Completing the square for a cosine potential between two walls

(a) A particle on 0 < θ < π, with ψ = 0 at both ends, has H = −d²/dθ² + V with V = 16 cos θ + 4 cos 2θ (ħ²/2m = 1). E₀ is its lowest energy. Bound E₀ from below by factorizing H, and from above by a trial state.
(b) As in (a), with V = 16 cos θ + 10 cos 2θ.

Bounds are rounded outwards (lower ones down, upper ones up). Gaps, and the percentages by which bounds miss, come from the rounded numbers as printed.

(a) Writing ψ = f(θ) sin θ turns H into −∇² + V on f, where ∇²f = f″ + 2f′ cot θ, with weight sin²θ, and V gains the constant 1. With c = cos θ ∈ [−1, 1] and the constant 1 included, V = 8c² + 16c − 3.

For real W(θ), integrating ‖f′ + Wf‖² by parts gives H = A†A + U, with A = d/dθ + W and U = V + div W − W², where div W = W′ + 2W cot θ. As A†A ≥ 0, E₀ ≥ inf U, and a number lies under U if the difference can be written with no negative term.

With W = a sin θ, U = (a² + 8)c² + (3a + 16)c − a² − 3, and inf U is largest near a = −1.39. For W = −(3/2) sin θ,
  div W = −9c/2 and W² = 9/4 − 9c²/4
  U = 41c²/4 + 23c/2 − 21/4
  U + 695/82 = 41c²/4 + 23c/2 + 529/164 = (41/4)(c + 23/41)² ≥ 0
so E₀ ≥ −695/82 > −8.476.

With W = (bc + a) sin θ, U = b²c⁴ + 2abc³ + (a² − b² + 4b + 8)c² + (−2ab + 3a + 16)c − a² − b − 3, and inf U is largest near a = −2.31 and b = −1.22. For W = (−31c/25 − 117/50) sin θ,
  div W = −124c²/25 − 351c/50 + 31/25 and W² = −961c⁴/625 − 3627c³/625 − 1969c²/500 + 3627c/625 + 13689/2500
  U = 961c⁴/625 + 3627c³/625 + 3489c²/500 + 3971c/1250 − 18089/2500
  U + 116/15 = (c + 3/8)²[(c + 1)(961c/625 + 7781/2500) + 59/1600] + (1/8)(c + 103/160)² + 1883/614400 ≥ 0
so E₀ ≥ −116/15 > −7.734.

Upper bound. The mean energy of any trial state is at least E₀. Take f = 1 − 3c/2, so that f′ = (3/2) sin θ. Averaging over the normalized measure, ⟨cⁿ⁺²⟩/⟨cⁿ⟩ = (n + 1)/(n + 4) and odd moments vanish, so ⟨c²⟩ = 1/4 and ⟨c⁴⟩ = 1/8. Then
  norm = ⟨9c²/4 − 3c + 1⟩ = 9/16 + 1 = 25/16
  kinetic = ⟨−9c²/4 + 9/4⟩ = −9/16 + 9/4 = 27/16
  potential = ⟨18c⁴ + 12c³ − 187c²/4 + 25c − 3⟩ = 9/4 − 187/16 − 3 = −199/16
and E₀ ≤ (27/16 − 199/16)/(25/16) = −172/25 = −6.88.

A more flexible state does better. Take f = 1 − 8c/3 + 2c², so that f′ = (8/3 − 4c) sin θ. With ⟨c⁶⟩ = 5/64 as well,
  norm = ⟨4c⁴ − 32c³/3 + 100c²/9 − 16c/3 + 1⟩ = 1/2 + 25/9 + 1 = 77/18
  kinetic = ⟨−16c⁴ + 64c³/3 + 80c²/9 − 64c/3 + 64/9⟩ = −2 + 20/9 + 64/9 = 22/3
  potential = ⟨32c⁶ − 64c⁵/3 − 844c⁴/9 + 1504c³/9 − 332c²/3 + 32c − 3⟩ = 5/2 − 211/18 − 83/3 − 3 = −359/9
and E₀ ≤ (22/3 − 359/9)/(77/18) = −586/77 < −7.610.

So −7.734 ≤ E₀ ≤ −7.610, a gap of 2.8% of the zero-point energy (4.37). Numerically (uncertified) E₀ ≈ −7.6338. On the same scale the lower bounds −8.476 and −7.734 miss it by 19% and 2.3%, and the upper bounds −6.880 and −7.610 by 17% and 0.54%. In the numerical state, and for the last W, ⟨A†A⟩ makes up 6% of E₀ + 116/15 and ⟨U + 116/15⟩ the other 94%.

(b) With c = cos θ ∈ [−1, 1] and the constant 1 included, V = 20c² + 16c − 9.

With W = ac² sin θ, U = a²c⁶ − a²c⁴ + 5ac³ + 20c² + (16 − 2a)c − 9, and inf U is largest near a = 1.88. For W = 2c² sin θ,
  div W = 10c³ − 4c and W² = 4c⁴ − 4c⁶
  U = 4c⁶ − 4c⁴ + 10c³ + 20c² + 12c − 9
  U + 369/32 = 4c⁶ − 4c⁴ + 10c³ + 20c² + 12c + 81/32 = (c + 3/4)²[(c + 1/2)²[4(c − 5/4)² + 11/2] + 3/2] + (9/64)(c + 1/2)² ≥ 0
so E₀ ≥ −369/32 > −11.54.

With W = (bc + a) sin θ, U = b²c⁴ + 2abc³ + (a² − b² + 4b + 20)c² + (−2ab + 3a + 16)c − a² − b − 9, and inf U is largest near a = −1.82 and b = −2.89. For W = (−43c/15 − 9/5) sin θ,
  div W = −172c²/15 − 27c/5 + 43/15 and W² = −1849c⁴/225 − 258c³/25 + 224c²/45 + 258c/25 + 81/25
  U = 1849c⁴/225 + 258c³/25 + 32c²/9 + 7c/25 − 703/75
  U + 151/16 = (84/275)(c + 11/24)² + (1849/225)c²(c + 27/43)² + c²/99 ≥ 0
so E₀ ≥ −151/16 > −9.44.

Upper bound. Take f = 1 − c, so that f′ = sin θ. Averaging over the normalized measure, ⟨cⁿ⁺²⟩/⟨cⁿ⟩ = (n + 1)/(n + 4) and odd moments vanish, so ⟨c²⟩ = 1/4 and ⟨c⁴⟩ = 1/8. Then
  norm = ⟨c² − 2c + 1⟩ = 1/4 + 1 = 5/4
  kinetic = ⟨−c² + 1⟩ = −1/4 + 1 = 3/4
  potential = ⟨20c⁴ − 24c³ − 21c² + 34c − 9⟩ = 5/2 − 21/4 − 9 = −47/4
and E₀ ≤ (3/4 − 47/4)/(5/4) = −44/5 = −8.8.

So −9.44 ≤ E₀ ≤ −8.80, a gap of 16% of the zero-point energy (3.91). Numerically (uncertified) E₀ ≈ −9.288. On the same scale the lower bounds −11.54 and −9.44 miss it by 58% and 3.9%, and the upper by 12%. In the numerical state, and for the last W, ⟨A†A⟩ makes up 5% of E₀ + 151/16 and ⟨U + 151/16⟩ the other 95%.